Lower bounds from smaller clusters, for charges (+2, +2, −2, −1, −1) of masses (∞, 10, 5, 3, 1)

Five point charges move in continuous three-dimensional space, with H = Σ pᵢ²/2mᵢ + Σᵢ<ⱼ qᵢqⱼ/rᵢⱼ and ħ = 1. Particles 1 to 5 have charges +2, +2, −2, −1, −1 and masses ∞, 10, 5, 3, 1. E is the bottom of the spectrum. Labels such as 13 name groups of particles. Bound E by splitting H.

Bounds are rounded outwards (lower ones down, upper ones up). Gaps, and percentages of them, come from the printed numbers.

If H is split into pieces, E is at least the sum of their ground energies. An attraction −g/r with kinetic energy νk²/2, where the momentum k is conjugate to the separation, has the ground energy −g²/(2ν). An isolated pair has ν = 1/mᵢ + 1/mⱼ:
attracting pairs | g | ν | energy alone
13 | 4 | 0.2 | −40
14 | 2 | 1/3 | −6
15 | 2 | 1 | −2
23 | 4 | 0.3 | −80/3
24 | 2 | 13/30 | −60/13
25 | 2 | 1.1 | −20/11

Drop the repulsions (12, 34, 35, 45) and divide each particle's kinetic energy equally among its attractions. Rounded down, the pairs get ν₁₃ = 0.1; ν₁₄ = 1/6; ν₁₅ = 0.5; ν₂₃ = 2/15; ν₂₄ = 0.2; ν₂₅ = 8/15, so E ≥ −½[16/0.1 + 4/(1/6) + 4/0.5 + 16/(2/15) + 4/0.2 + 4/(8/15)] = −169.75. Better, particle 2 gives all to 23; 3 gives 0.75 to 13 and 0.25 to 23; 4 gives 0.5 to 14 and 0.5 to 24; 5 gives 0.5 to 15 and 0.5 to 25. Then ν₁₃ = ν₂₃ = 0.15; ν₁₄ = ν₂₄ = 1/6; ν₁₅ = ν₂₅ = 0.5, and E ≥ −½[2 × 16/0.15 + 2 × 4/(1/6) + 2 × 4/0.5] ≥ −138.67.

Any combination Σcₙpₙ with cⱼ − cᵢ = 1 (and c₁ = 0) is conjugate to the separation of i and j. A semidefinite program picks
k₁₃ = 0.306p₂ + p₃ + 0.081p₄ + 0.052p₅, ν₁₃ = 0.1645
k₁₄ = 0.053p₂ + 0.015p₃ + p₄ + 0.012p₅, ν₁₄ = 0.1899
k₁₅ = 0.005p₂ + 0.001p₃ + 0.002p₄ + p₅, ν₁₅ = 0.51
k₂₃ = −0.598p₂ + 0.402p₃ − 0.116p₄ − 0.071p₅, ν₂₃ = 0.216
k₂₄ = −0.173p₂ − 0.037p₃ + 0.827p₄ − 0.018p₅, ν₂₄ = 0.203
k₂₅ = −0.03p₂ − 0.006p₃ − 0.005p₄ + 0.97p₅, ν₂₅ = 0.517
To three decimals, Σνk² is 0.1p₂² + 0.2p₃² + 0.333p₄² + 0.998p₅², and twice the kinetic energy is 0.1p₂² + 0.2p₃² + 0.333p₄² + p₅². Unrounded, the latter minus the former is positive semidefinite. So E ≥ −½[16/0.1645 + 4/0.1899 + 4/0.51 + 16/0.216 + 4/0.203 + 4/0.517] ≥ −113.85.

A triple can also keep part of a repulsion. Each takes a positive part of the kinetic form, which fixes its three ν (rounded here, with their shares of the isolated values; the rest of each is spent in triples that lack that pair). Its energy is at least inf (hφ)/φ for its Hamiltonian h and any φ > 0 (Barta). Here log φ is a polynomial of 255 terms in compactified distances, and Bernstein expansions verify the infimum. With optimized shares:
134: potential −0.92/r₁₃ − 1.7/r₁₄ + 1.46/r₃₄, with ν₁₃ = 0.04518 (23%), ν₁₄ = 0.14824 (44%), ν₃₄ = 0.12072 (23%). Its pair 14 alone would have −9.748, and the triple is above −9.818.
135: potential −0.4/r₁₃ − 2/r₁₅ + 1.62/r₃₅, with ν₁₃ = 0.01928 (9.6%), ν₁₅ = 0.46300 (46%), ν₃₅ = 0.43429 (36%). Its pair 15 alone would have −4.320, and the triple is above −4.546.
234: potential −0.36/r₂₃ − 0.78/r₂₄ + 0.54/r₃₄, with ν₂₃ = 0.03545 (12%), ν₂₄ = 0.12160 (28%), ν₃₄ = 0.03219 (6.0%). Its pair 24 alone would have −2.502, and the triple is above −2.519.
235: potential −0.08/r₂₃ − 0.52/r₂₅ + 0.38/r₃₅, with ν₂₃ = 0.005716 (1.9%), ν₂₅ = 0.207610 (19%), ν₃₅ = 0.146630 (12%). Its pair 25 alone would have −0.651, and the triple is above −0.711.
245: potential −0.66/r₂₄ − 1.48/r₂₅ + 1/r₄₅, with ν₂₄ = 0.1029 (24%), ν₂₅ = 0.4329 (39%), ν₄₅ = 0.3706 (28%). Its pair 25 alone would have −2.530, and the triple is above −2.543.
123: potential −2.68/r₁₃ − 3.56/r₂₃ + 3.76/r₁₂, with ν₁₃ = 0.1351 (68%), ν₂₃ = 0.2385 (80%), ν₁₂ = 0.0272 (27%). Its pair 13 alone would have −26.58, and the triple is above −26.802.
124: potential −0.3/r₁₄ − 0.56/r₂₄ + 0.24/r₁₂, with ν₁₄ = 0.08250 (25%), ν₂₄ = 0.11082 (26%), ν₁₂ = 0.00223 (2.2%). Its pair 24 alone would have −1.415, and the triple is above −1.688.
No attraction goes to 145 or 125. So E ≥ −9.818 − 4.546 − 2.519 − 0.711 − 2.543 − 26.802 − 1.688 ≥ −48.63.

From above, 300 correlated Gaussians give E ≤ −45.19, in ball arithmetic. Relative to that energy:
pieces | E ≥ | gap | seconds
pairs, equal shares | −169.75 | 276% | –
pairs, tuned shares | −138.67 | 207% | –
pairs, mixed momenta | −113.85 | 152% | 0.05
triples | −48.63 | 7.6% | 150
Thus −48.63 ≤ E ≤ −45.19, from the row for triples. Triples close 95% of the gap that pairs leave.

The rest is uncertified. The triples' own trial energies add up to −48.00, so up to about 18% of their gap comes from bounding them, and the rest from the splitting. With the repulsions dropped, the best triples would give about −109. In the Gaussian state the repulsion is 11.3 (12), 4.78 (34), 1.92 (35) and 0.998 (45), or 28% of the pairs' gap of 68.66. Each triple's mean in that state exceeds its bound. The last column is the loss, relative to |E|, of the best splitting without that triple and its copies.
triple | mean | excess, over all copies | loss without it
134 | −8.918 | 0.900 | 11%
135 | −4.160 | 0.386 | 5.4%
234 | −1.962 | 0.557 | 3.0%
235 | −0.288 | 0.423 | under 0.5%
245 | −2.250 | 0.293 | 3.3%
123 | −26.191 | 0.611 | 85%
124 | −1.425 | 0.263 | 1.2%

The relaxations' optimal ⟨1/r⟩, beside the Gaussian state's:
pairs | coupling | pairs' optimum | triples' optimum | Gaussians
12 | +4 | dropped | 3.5 | 2.83
13 | −4 | 24.3 | 16 | 19.6
14 | −2 | 10.5 | 4.6 | 2.47
15 | −2 | 3.92 | 1.5 | 0.965
23 | −4 | 18.5 | 6.3 | 3.16
24 | −2 | 9.85 | 5.1 | 4.55
25 | −2 | 3.87 | 1.9 | 1.10
34 | +2 | dropped | 2.3 | 2.39
35 | +2 | dropped | 0.71 | 0.961
45 | +1 | dropped | 1.2 | 0.998